Two equal rooms joined by two doors

The hard box 0 < x < 8, 0 < y < 7 has a thin hard wall at x = 4, open for 0 < y < 1 and 3 < y < 7. Bound the lowest levels of the continuum −∇².

Bounds, including those on the lowest level's shift, are rounded outwards (lower ones down, upper ones up). Gaps and the shift come from the printed numbers.

Without the wall, the first levels are 113π²/3136 = 0.3556 and 65π²/784 = 0.81827. With the doors shut, the first is 65π²/784 = 0.81827. At energy E, the mode sin qy with q = mπ/7 has κ = √(q² − E), and with unit value at the wall and zero at both ends, its slope drops there by D = 2κ coth 4κ.

Weinstein's method lowers the levels by relaxing ψ = 0 on the wall to the single condition ∫gψ dy = 0. Take g = 1 on (1, 1.25), 2 on (1.25, 2.75) and 12 on (2.75, 3), so that G = ∫g sin qy dy = [cos(q) + cos(5q/4) + 10 cos(11q/4) − 12 cos(3q)]/q. At E = 0.526:

m | κ | D | G | G²/D ≤
1 | 0.56972i | −0.9756 | 5.304 | −28.83
2 | 0.5288 | 1.089 | 4.513 | 18.71
3 | 1.134 | 2.269 | −0.650 | 0.19
4 | 1.642 | 3.284 | −3.399 | 3.52
5 | 2.1236 | 4.247 | −1.088 | 0.28
6 | 2.5933 | 5.187 | 1.906 | 0.71
7 | 3.0567 | 6.113 | 1.026 | 0.18
8 | 3.5164 | 7.033 | −2.079 | 0.62
9 | 3.9735 | 7.947 | −2.472 | 0.77
10 | 4.429 | 8.858 | 0.630 | 0.05

The later terms add at most 3.75, for a total of at most −0.05. A negative total means that the constraint removes the one level below E, so λ₁ ≥ 0.526. From above, let ψ solve −∇²ψ = Eψ in each room. Across the doors it is piecewise linear, with 0 at the ends and 0 at 0.5, 2 at 3.5 and 3 at 5. Its transform is F = [−4 sin(3q) + 10/3 sin(7q/2) + 13/6 sin(5q)]/q². At E = 0.544:

m | κ | D | F | F²D ≤
1 | 0.5853i | −1.136 | 5.5982 | −35.60
2 | 0.5115 | 1.0578 | −4.7759 | 24.13
3 | 1.126 | 2.253 | 0.405 | 0.37
4 | 1.6367 | 3.273 | 1.262 | 5.22
5 | 2.1193 | 4.239 | −0.102 | 0.05
6 | 2.590 | 5.180 | −0.304 | 0.48
7 | 3.054 | 6.108 | −0.338 | 0.70
8 | 3.514 | 7.028 | 0.171 | 0.21
9 | 3.9713 | 7.943 | 0.440 | 1.54
10 | 4.427 | 8.854 | −0.202 | 0.37

The later terms add at most 2.45, for a total of at most −0.08. This has the sign of ∫|∇ψ|² − Eψ², so λ₁ ≤ 0.544. With several functions of each kind the sums become matrices, whose negative eigenvalues count the levels. The first row below starts afresh, with a constant g on each piece of wall and a single hat function in each door, and later rows subdivide these, most finely near the wall's tips. Levels that the first row already fixes to within 0.05% are left out.

functions g, ψ | λ₁ | λ₃ | λ₅ | λ₁'s gap/shift | time
1, 2 | 0.500 to 0.579 | 1.191 to 1.214 | 1.79 to 1.91 | 28% | 0.1 s
6, 5 | 0.528 to 0.541 | 1.193 to 1.210 | 1.850 to 1.867 | 4.5% | 0.1 s
10, 12 | 0.5309 to 0.5335 | 1.194 to 1.196 | 1.854 to 1.859 | 0.91% | 0.2 s
20, 26 | 0.53178 to 0.53206 | 1.194 to 1.195 | 1.855 to 1.857 | 0.098% | 0.3 s

The shift of λ₁ from the shut room is 0.2862 to 0.2865, and the table divides by the first. This shift is also the splitting from the lowest odd state, since that ignores the doors.